Classical Heisenberg spins on the Lieb lattice, with J₁, J₃, J₃′ and J₃″

The infinite Lieb lattice consists of the integer points (x, y) with no odd coordinate (type A) or one (type B), with metric R² = x² + y². Each site has a classical unit vector S in three dimensions, and H = Σ J Sᵢ·Sⱼ, counting each pair once, with couplings labelled by symmetry class.

class | R² | example | pairs per site
1 | 1 | (0,0) to (1,0), A–B | 4/3
3 | 4 | (0,0) to (2,0), A–A | 2/3
3′ | 4 | (−1,0) to (1,0), B–B, a site at its midpoint | 2/3
3″ | 4 | (0,1) to (2,1), B–B, no site at its midpoint | 2/3

Bound the ground-state energy per site, E₀, for (J₁, J₃, J₃′, J₃″) = (6, 1, 2, 2), (10, 5, 2, 2), (−5, 3, −5, 4) and (20, 1, 7, 8).

Decimal bounds are rounded outwards (lower ones down, upper ones up). Gaps come from the printed bounds.

The Luttinger–Tisza method relaxes |S| = 1 on every site to ⟨|S|²⟩ = 1 on average. The energy is then a quadratic form in Fourier modes, so E₀ ≥ min λ(k), where λ is the lowest eigenvalue of Λ = ½ Σ J e^(ik·r), summed over the separations r from one sublattice to another. Here k·r = ux + vy, and the sublattices are those of (0,0), (0,1) and (1,0). The nonzero upper entries are
Λ₁₁ = J₃(cos 2u + cos 2v)
Λ₁₂ = J₁ cos v
Λ₁₃ = J₁ cos u
Λ₂₂ = J₃′ cos 2v + J₃″ cos 2u
Λ₃₃ = J₃′ cos 2u + J₃″ cos 2v

Symmetric points of the zone, with some exact eigenvalues, are:
k₁ = (0°, 0°): J₃′ + J₃″, and two more
k₂ = (90°, 0°): J₃″ − J₃′, and two more
k₃ = (90°, 90°): −J₃′ − J₃″ (×2), −2J₃

For (6, 1, 2, 2), in terms of each class's mean C = ⟨Sᵢ·Sⱼ⟩, the energy per site is E = 8C₁ + (2/3)C₃ + (4/3)C₃′ + (4/3)C₃″ ≥ −34/3. A squared sum of the spins a, b, c, … of a cluster is never negative, and averaging it over the cluster's symmetry images constrains these means. Brackets give the classes of its pairs. Elaborate squares can do better than simple ones, but are listed only where they match the best bound from λ.
On the straight row a (0,0), b (1,0), c (2,0) [ab, bc in class 1; ac in 3], ⟨|a + 2b + c|²⟩ = 6 + 8C₁ + 2C₃, so L₁ = 3 + 4C₁ + C₃ ≥ 0.
On the straight row a (−1,0), b (0,0), c (1,0) [ab, bc in 1; ac in 3′], ⟨|a + 2b + c|²⟩ = 6 + 8C₁ + 2C₃′, so L₂ = 3 + 4C₁ + C₃′ ≥ 0. So E + 22/3 = (2/3)L₁ + (4/3)L₂ + (4/3)(1 + C₃″) ≥ 0.
In floating point, λ = −5.5440, −6, −4 at the symmetric points. The least found is −6, at k₂. A grid of N steps along each reciprocal period misses at most B(2π/N)²/8, where B sums bounds on Λ's second derivatives in those phases. With B = 7, the grids N = 8, 64, 4096 (refined only where needed, in interval arithmetic) each have the least λ = −6, and so prove E₀ ≥ −6.54, −6.0085, −6.0001, in 5 s. The eigenvector at (75°, 15°) would need |S|² = (3/2, 1.40, 0.10) on the sublattices.
Lyons and Kaplan fix ⟨|S|²⟩ on each type of site, so a shift of Λ’s diagonal that sums to zero costs unit spins nothing. Adding 101/50 on A and −101/100 on B lifts the least λ to −5.7333, at k = (75°, 36°). With B = 7, the grid N = 8192 has the least λ = −5.7333, and so proves E₀ ≥ −5.7334, in 5 s.
Coplanar spins at azimuth k·r + φ on the site at r (one φ for each sublattice), with k = (53.1°, 53.1°), φ = (0°, 180°, 180°), all at polar angle 90° (as whenever none is given), have C = (−0.60042, −0.27899, −0.27899, −0.27899) and E ≤ −5.7333. So −5.7334 ≤ E₀ ≤ −5.7333. Relative to the size of the upper bound, the gaps were 98% (bonds), 28% (squares), 4.7% (Luttinger–Tisza) and 0.0017% (Lyons–Kaplan, all from the grid and rounding).

For (10, 5, 2, 2), E = (40/3)C₁ + (10/3)C₃ + (4/3)C₃′ + (4/3)C₃″ ≥ −58/3.
On the sites of L₁, L₃ = ⟨|a + b + c|²⟩ = 3 + 4C₁ + 2C₃ ≥ 0.
On the sites of L₂, L₄ = ⟨|a + b + c|²⟩ = 3 + 4C₁ + 2C₃′ ≥ 0. So E + 34/3 = 2L₁ + (2/3)L₃ + (2/3)L₄ + (4/3)(1 + C₃″) ≥ 0.
Here λ = −7.4568, −10, −10 at the symmetric points. The least found is −10.7798, at k = (69.8°, 60.4°). With B = 15, the grids N = 8, 64, 8192 have the least λ = −10.7626, −10.7798, −10.77975, and so prove E₀ ≥ −12.0, −10.798, −10.7798, in 3 s. The eigenvector there would need |S|² = (1.953, 0.703, 0.344) on the sublattices.
Adding 110/21 on A and −55/21 on B lifts the least λ to −9.7037, at k = (79.4°, 40.2°). With B = 15, the grid N = 8192 has the least λ = −9.7037, and so proves E₀ ≥ −9.7038, in 4 s.
Coplanar spins with k = (56.3°, 56.3°), φ = (0°, 180°, 180°) have C = (−0.55484, −0.38430, −0.38430, −0.38430) and E ≤ −9.7036. So −9.7038 ≤ E₀ ≤ −9.7036. The gaps were 99% (bonds), 17% (squares), 11% (Luttinger–Tisza) and 0.0021% (Lyons–Kaplan, all from the grid and rounding).

For (−5, 3, −5, 4), E = −(20/3)C₁ + 2C₃ − (10/3)C₃′ + (8/3)C₃″ ≥ −44/3.
On the sites of L₁, ⟨|a − 2b + c|²⟩ = 6 − 8C₁ + 2C₃, so L₅ = 3 − 4C₁ + C₃ ≥ 0.
On the sites of L₁, L₆ = ⟨|a − b + c|²⟩ = 3 − 4C₁ + 2C₃ ≥ 0. So E + 11 = (4/3)L₅ + (1/3)L₆ + (10/3)(1 − C₃′) + (8/3)(1 + C₃″) ≥ 0.
Here λ = −5.3899, −11.2268, −6 at the symmetric points. The least found is −11.2268, at k₂. That is weaker than the bound so far. The eigenvector at (90°, 0°) would need |S|² = (0.50, 2.50, 0) on the sublattices.
Adding −91/25 on A and 91/50 on B lifts the least λ to −10.7140, at k₂. With B = 25/2, the grid N = 8192 has the least λ = −10.7140, and so proves E₀ ≥ −10.7141.
Collinear spins with k = (0°, 0°), φ = (0°, 0°, 0°) have C = (1, 1, 1, 1) and E = −16/3. Coplanar spins with k = (90°, 0°), φ = (0°, 0°, 0°) and polar angles (121.1°, 102°, 180°) have C = (0.73074, 0.26681, 1, 0.04323) and E ≤ −7.5560. Coplanar spins, optimized in the 12-site cell with periods (4,0), (0,4) (directions not listed), have C = (0.7071, 0, 1, −1) and E ≤ −10.7140. So −10.7141 ≤ E₀ ≤ −10.7140. The gaps were 37% (bonds), 2.7% (squares) and 0.00093% (Lyons–Kaplan, all from the grid and rounding).

For (20, 1, 7, 8), E = (80/3)C₁ + (2/3)C₃ + (14/3)C₃′ + (16/3)C₃″ ≥ −112/3. Better, E + 80/3 = (2/3)L₁ + (14/3)L₂ + (16/3)(1 + C₁) + (16/3)(1 + C₃″) ≥ 0.
Here λ = −20.5215, −20.5062, −15 at the symmetric points. The least found is −20.5439, at k = (33.2°, 0°). With B = 24, the grids N = 8, 64, 8192 have the least λ = −20.5382, −20.5439, −20.54388, and so prove E₀ ≥ −22.4, −20.573, −20.5439, in 0.4 s. The eigenvector there would need |S|² = (1.76, 0.74, 0.50) on the sublattices.
Adding 22/3 on A and −11/3 on B lifts the least λ to −176/9, at k = (90°, 19.5°). With B = 24, the grid N = 8192 has the least λ = −176/9, and so proves E₀ ≥ −19.5556, in 0.1 s.
Coplanar spins with k = (128.7°, 51.3°), φ = (0°, 180°, 0°) have C = (−0.6252427, −0.2181432, −0.2181432, −0.2181432) and E ≤ −18.9999. Noncoplanar spins, optimized in the 24-site cell with periods (4,0), (2,8) (directions not listed), have C = (−0.6807164, −0.0682245, 0.8535534, −1) and E ≤ −19.5480. So −19.5556 ≤ E₀ ≤ −19.5480. The gaps were 91% (bonds), 36% (squares), 5.1% (Luttinger–Tisza) and 0.039% (Lyons–Kaplan).